27 electrons in a three-dimensional parabolic dot

N = 27 electrons have H = Σ½(pᵢ² + rᵢ²) + ΣV(rᵢⱼ) on ℝ³, in oscillator units, with V = 0.5/r for each of 351 pair distances r. This is Hooke's atom with ω = 4 in atomic units. E is the ground-state energy.

Bounds are rounded outwards (lower ones down, upper ones up). Gaps come from the printed numbers.

Filling shells gives 2 × 1.5 + 6 × 2.5 + 12 × 3.5 + 7 × 4.5 = 91.5 for V = 0, of which 90 is internal. Keeping fractions x of the internal kinetic energy and y of the trap leaves 90√(xy).

Tangent: convexity in r² gives 1/r ≥ 3/(2 × 3.1) − r²/(2 × 3.1³). Over 351 pairs that uses 27 × 0.5/3.1³ = 0.45316 of the trap, so E ≥ 1.5 + 90√0.54684 + 263.25/3.1, at least 152.97.

Pairs: give them 0.1 of the kinetic energy and 0.52 of the trap, as 0.2p²/27 + 0.52r²/54 + 0.5/r each. Its levels are certified to be at least 0.2680 if even and 0.2698 if odd, and the Young diagram [2¹³,1] allows the most even pairs, (351 − 156)/2 = 97.5. So E ≥ 1.5 + 90√(0.9 × 0.48) + 97.5 × 0.2680 + 253.5 × 0.2698 ≥ 155.17. Giving them everything, as Hall and Post do, yields 142.18.

Onsager: centre a countercharge 27 on the centre of mass, ρ = 0, filling a ball of radius 3. Its potential is at least 40.5(1 − ρ²/27)/3, and its self-energy is 437.4/3. Spreading each electron in a ball of radius 3/∛27 costs at most 0.9∛27/3. As field energy is positive, ΣV + 0.50000 × ½Σρᵢ² ≥ 0.5 × (218.700 − 24.300) up to rounding, so E ≥ 1.5 + 90√0.50000 + 97.200, at least 162.33.

From above, average the C(20, 7) determinants of least quanta at internal frequency Ω. By relative quanta q, with 1/r in units of √(Ω/2π):
q | pairs | ⟨1/r⟩ | product
0 | 19569/608 | 2 | 64.372
1 | 84897/608 | 4/3 | 186.178
2 | 13797/304 | 7/6 | 52.949
3 | 29535/304 | 1 | 97.155
4 | 10665/608 | 11/12 | 16.079
5 | 11025/608 | 5/6 | 15.111
6 | 147/152 | 25/32 | 0.756
The sum is 432.600, so the energy is 1.5 + 45(Ω + 1/Ω) + 86.291√Ω, and Ω = 0.68 gives E ≤ 169.44.

Relative to the shift 169.44 − 91.5, the gaps are 21% for the tangent, 18% for pairs and 9.1% for Onsager, so 162.33 ≤ E ≤ 169.44.

For other N:
N | free | tangent point | tangent bound | radius | Onsager | Ω | upper
13 | 35.5 | 2.65 | 51.00 | 2.6 | 52.44 | 0.76 | 55.20
26 | 87 | 3.05 | 144.35 | 2.95 | 152.93 | 0.68 | 159.71
28 | 96 | 3.1 | 161.75 | 3 | 171.91 | 0.68 | 179.35
54 | 227 | 3.6 | 445.99 | 3.5 | 487.38 | 0.59 | 504.16